Bounds on the magnetization curve of the spin-1/2 Heisenberg antiferromagnet on a modulated body-centred cubic lattice, J = (1, 1/4, 3/4)

Spins 1/2 sit on an infinite body-centred cubic lattice with a periodic pattern of couplings. Its 3D cell has four sites (A1 to A4), and A2(0,0,−1) is A2 shifted by (0,0,−1) cells. Each cell's 16 bonds form three symmetry classes:
class 1, J₁ = 1: A1–A2, A1–A2(0,0,−1), A3–A4, A3–A4(1,0,0) (making chains)
class 2, J₂ = 1/4: A1–A4, A1–A4(1,0,0), A1–A4(0,−1,0), A1–A4(0,−1,−1), A2–A3, A2–A3(0,−1,0), A2–A3(0,0,1), A2–A3(−1,−1,0) (making separate nets)
class 3, J₃ = 3/4: A1–A2(0,−1,−1), A1–A2(−1,−1,−1), A3–A4(1,1,0), A3–A4(1,1,1) (making chains)
H = Σ J Sᵢ·Sⱼ − h Σ Sᶻᵢ counts each bond once, with ħ = 1. Bound the ground-state energy per site e at every h ≥ 0, and the field h* at which all spins become polarized.

Decimal bounds and ranges are rounded outwards (lower ends down, upper ends up). Gaps and the trial energy's size come from the rounded bounds.

Let c₁, c₂, c₃ be the mean of ⟨S·S⟩ over each class, and m that of ⟨Sᶻ⟩. Then e = c₁ + (1/2)c₂ + (3/4)c₃ − hm. A piece with total spin T has Tᶻ ≤ T, so any rising line under its levels, plotted against T, is an operator inequality in Tᶻ. Averaged over the piece's symmetry copies, it holds for these means in any state. S₁, S₂, … are a piece's spins as listed, and a sum of spins shares its letter with its quantum number.

The bond A1–A2 has levels −3/4, 1/4 at T = 0, 1, so c₁ ≥ max[−3/4, 2m − 3/4].
The bond A1–A4 likewise gives c₂ ≥ max[−3/4, 2m − 3/4].
The bond A1–A2(0,−1,−1) likewise gives c₃ ≥ max[−3/4, 2m − 3/4].
(a) On the four-arm star {A1, A2, A2(0,0,−1), A2(0,−1,−1), A2(−1,−1,−1)}, K = S₂+S₃+S₄+S₅ and T = S₁+K give S₁·K = (1/2)T(T+1) − (1/2)K(K+1) − 3/8. Its lowest level for each T is −1, −3/2, 1 at T = 1/2, 3/2, 5/2, and Tᶻ averages to 5m. So
  2c₁ + 2c₃ ≥ max[−3/2, (25/2)m − 21/4].
(b) On the eight-arm star {A1, A2, A4, A2(0,0,−1), A4(1,0,0), A4(0,−1,0), A2(0,−1,−1), A4(0,−1,−1), A2(−1,−1,−1)}, K = S₂+…+S₉ and T = S₁+K give S₁·K = (1/2)T(T+1) − (1/2)K(K+1) − 3/8. Its lowest level for each T is −1, −3/2, −2, −5/2, 2 at T = 1/2, 3/2, 5/2, 7/2, 9/2, and Tᶻ averages to 9m. So
  2c₁ + 4c₂ + 2c₃ ≥ max[−5/2, (81/2)m − 73/4].

Minimizing e under these, with c₁ ≤ 1/4, c₂ ≤ 1/4, c₃ ≤ 1/4 and |m| ≤ 1/2, gives a broken line:
h | optimal c₁, c₂, c₃ | optimal m | e ≥
0 to 1/2 | −3/4, −1/4, 0 | 0 | −7/8
1/2 to 5/2 | −3/8, −1/4, −3/8 | 3/16 | −25/32 − (3/16)h
5/2 to 9/2 | −5/16, −5/16, −5/16 | 7/32 | −45/64 − (7/32)h
above 9/2 | 1/4, 1/4, 1/4 | 1/2 | 9/16 − (1/2)h
As e is concave in h, and its slope is at least −1/2, only the corners need proof, each by a positive combination of the inequalities:
  h = 0: e = (1/4)c₁ + (1/2)(c₁ + c₃) + (1/4)(c₁ + 2c₂ + c₃) ≥ −3/16 − 3/8 − 5/16 = −7/8
  h = 1/2: e = (1/4)(c₁ − 2m) + (1/2)(c₁ + c₃) + (1/4)(c₁ + 2c₂ + c₃) ≥ −3/16 − 3/8 − 5/16 = −7/8
  h = 5/2: e = (3/4)(c₁ − 2m) + (1/2)(c₃ − 2m) + (1/4)(c₁ + 2c₂ + c₃) ≥ −9/16 − 3/8 − 5/16 = −5/4
  h = 9/2: e = (c₁ − 2m) + (1/2)(c₂ − 2m) + (3/4)(c₃ − 2m) ≥ −3/4 − 3/8 − 9/16 = −27/16

Trial states give upper bounds. In the cone state the spins have azimuth 0° at A1, 180° at A2, 0° at A3, 180° at A4 in every cell, and one polar angle θ. So e ≤ −(9/16) sin²θ + (9/16) cos²θ − (1/2)h cos θ, which is least at cos θ = (2/9)h, up to 1.
State 1 has A1 and A3 down and the rest up: c₁ = −1/4, c₂ = −1/4, c₃ = −1/4 and m = 0, so e ≤ −9/16.
State 2 has all spins up: c₁ = 1/4, c₂ = 1/4, c₃ = 1/4 and m = 1/2, so e ≤ 9/16 − (1/2)h.

The pieces are added one at a time below. Gaps are relative to 0.562, the size of the trial energy at h = 0. The last column is what the inequalities allow once e is at most the trial energy, before that is rounded.
h | e ≥ from bonds | with (a) | with (b) | e ≤ | gap | m over its saturated value
0 | −1.688 | −1.125 | −0.875 | −0.562 (state 1) | 56% | ≤ 0.50
1 | −1.688 | −1.125 | −0.969 | −0.618 (cone) | 62% | ≤ 0.62
2 | −1.688 | −1.219 | −1.157 | −0.784 (cone) | 66% | ≤ 0.73
3 | −1.688 | −1.407 | −1.360 | −1.062 (cone) | 53% | 0.15 to 0.84
4 | −1.688 | −1.594 | −1.579 | −1.451 (cone) | 23% | 0.32 to 0.95

Above h = 9/2 the lower bound equals the polarized state's energy, so h* ≤ 9/2 = 4.5. The cone is lower than that state up to h = 9/2. So h* = 9/2 exactly.